How a Zeeman field on C polarizes the rest of chlorocarbene

Chlorocarbene, HCCl, lies in the yz plane, with z pointing from C to Cl and H on the +y side. It has C–H = 1.12 Å, C–Cl = 1.71 Å and ∠HCCl = 102°. Ĥ is the Coulomb Hamiltonian of 12 electrons (12 more are frozen) in 9 orbitals: 6a′² 7a′² 8a′² 9a′² 2a″² 10a′² of Hartree–Fock (RHF) in cc-pVDZ, and the 3 virtual combinations closest to the STO-3G space. Its rounded integrals define a finite-basis problem, not the continuum one. Energies are in Eh, with totals counted from E(RHF) = −497.827 Eh. The Fock levels are 6a′ −1.174 (76% on Cl), 7a′ −0.846 (46% on C), 8a′ −0.602 (48% on Cl), 9a′ −0.515 (70% on Cl), 2a″ −0.508 (91% on Cl), 10a′ −0.386 (60% on C), 3a″ 0.135 (91% on C), 11a′ 0.370 (61% on C) and 12a′ 0.564 (53% on H). Percentages are uncertified weights of orbitals on atoms and, below, of vectors in excitations i → a of the RHF determinant (only the largest are listed).

ψ is the lowest of 1316 ¹A′ states (in Cs), with energy E₀. Let O_b be the valence spin S_z on atom b, in Löwdin-orthogonalized projections of the valence STO-3G functions. Adding −εO_a to Ĥ, where a is C, changes ⟨O_b⟩ by εR_b to first order. Bound R_b, first when b is H. Bounds are rounded outwards. Widths are taken from the printed bounds; other table entries, intermediate steps and diagnostics use unrounded values.

As an exception, the self-response's ratio to the uncoupled one comes from the printed numbers. Its range is rounded outwards.

R_b = 2⟨f|K⁻¹|g⟩, where K = Ĥ − E₀, and f and g are O_aψ and O_bψ, both triplets. An untimed diagonalization, then verified, supplies ψ and the gap in K ⪰ Δ for each symmetry in which f has a part:
symmetry | states | lowest state | Δ | f consists of | ‖f‖ | ‖g‖ | ⟨f, g⟩
³A′ | 1680 | 89% 2a″ → 3a″ | 0.264 | 20% 7a′ → 12a′ and 16% 2a″ → 3a″ | 0.5944 | 0.3853 | −0.1513

For any x and y, with residuals r = f − Kx and s = g − Ky, J = ⟨f, y⟩ + ⟨x, s⟩ is off by ⟨r|K⁻¹|s⟩. As ‖2K⁻¹ − 1/Δ‖ ≤ 1/Δ, R_b lies in 2J + (⟨r, s⟩ ± ‖r‖‖s‖)/Δ (Barnsley–Robinson). With x = y = 0 this is (−0.1513 ± 0.5944×0.3853)/0.264 ≈ [−1.45, 0.30]. Taking x = f/ω, with f's mean excitation energy ω = 0.554, and y likewise, gives −0.4787 + (−0.01360 ± 0.2613×0.1060)/0.264 ≈ [−0.64, −0.42]. Later rows make J stationary in larger spaces: the span of O_cψ over all atoms c, or excitations of the determinant. Widths are relative to the uncertified R_b = −0.514.
x and y | dimension | ms | 2J | centre shift | ± | R_b | relative width | R_a
x = y = 0 | 0 | 8 | 0 | −0.573 | 0.867 | [−1.45, 0.30] | 340% | [0.00, 2.68]
x ∝ f, y ∝ g | 1 | 15 | −0.479 | −0.051 | 0.105 | [−0.64, −0.42] | 43% | [1.27, 1.80]
span of all O_cψ | 2 | 13 | −0.48 | −0.047 | 0.107 | [−0.64, −0.41] | 45% | [1.29, 1.84]
singles | 11 | 29 | −0.444 | −0.201 | 0.368 | [−1.02, −0.27] | 146% | [1.23, 2.75]
up to doubles | 107 | 31 | −0.451 | −0.199 | 0.309 | [−0.96, −0.34] | 121% | [1.35, 2.46]
up to triples | 502 | 37 | −0.511 | −0.0146 | 0.026 | [−0.552, −0.499] | 10% | [1.52, 1.63]
up to quadruples | 1147 | 110 | −0.5131 | −0.0036 | 0.0054 | [−0.523, −0.511] | 2.3% | [1.530, 1.551]
up to quintuples | 1590 | 160 | −0.5138219 | −0.0000112 | 0.0000166 | [−0.513850, −0.513816] | 0.0066% | [1.532011, 1.532058]

The 2 vectors made from the correlated ψ give an interval 2.7 times narrower than the 107 excitations of the determinant.

For all atoms, beside the uncertified sum over uncoupled RHF orbitals:
b | bonds from C | ⟨f, g⟩ | uncoupled | x ∝ f, y ∝ g | span of all O_cψ | up to quintuples | first of all the trial spaces to fix the sign
C | 0 | 0.3533 | 0.540 | [1.27, 1.80] | [1.29, 1.84] | [1.532011, 1.532058] | x ∝ f, y ∝ g
Cl | 1 | −0.2020 | −0.345 | [−1.25, −0.77] | [−1.28, −0.79] | [−1.018219, −1.018184] | x ∝ f, y ∝ g
H | 1 | −0.1513 | −0.196 | [−0.64, −0.42] | [−0.64, −0.41] | [−0.513850, −0.513816] | x ∝ f, y ∝ g

The signs provably alternate with the number of bonds. By the best bounds on R_a, the self-response is 2.83 to 2.84 times the uncoupled one.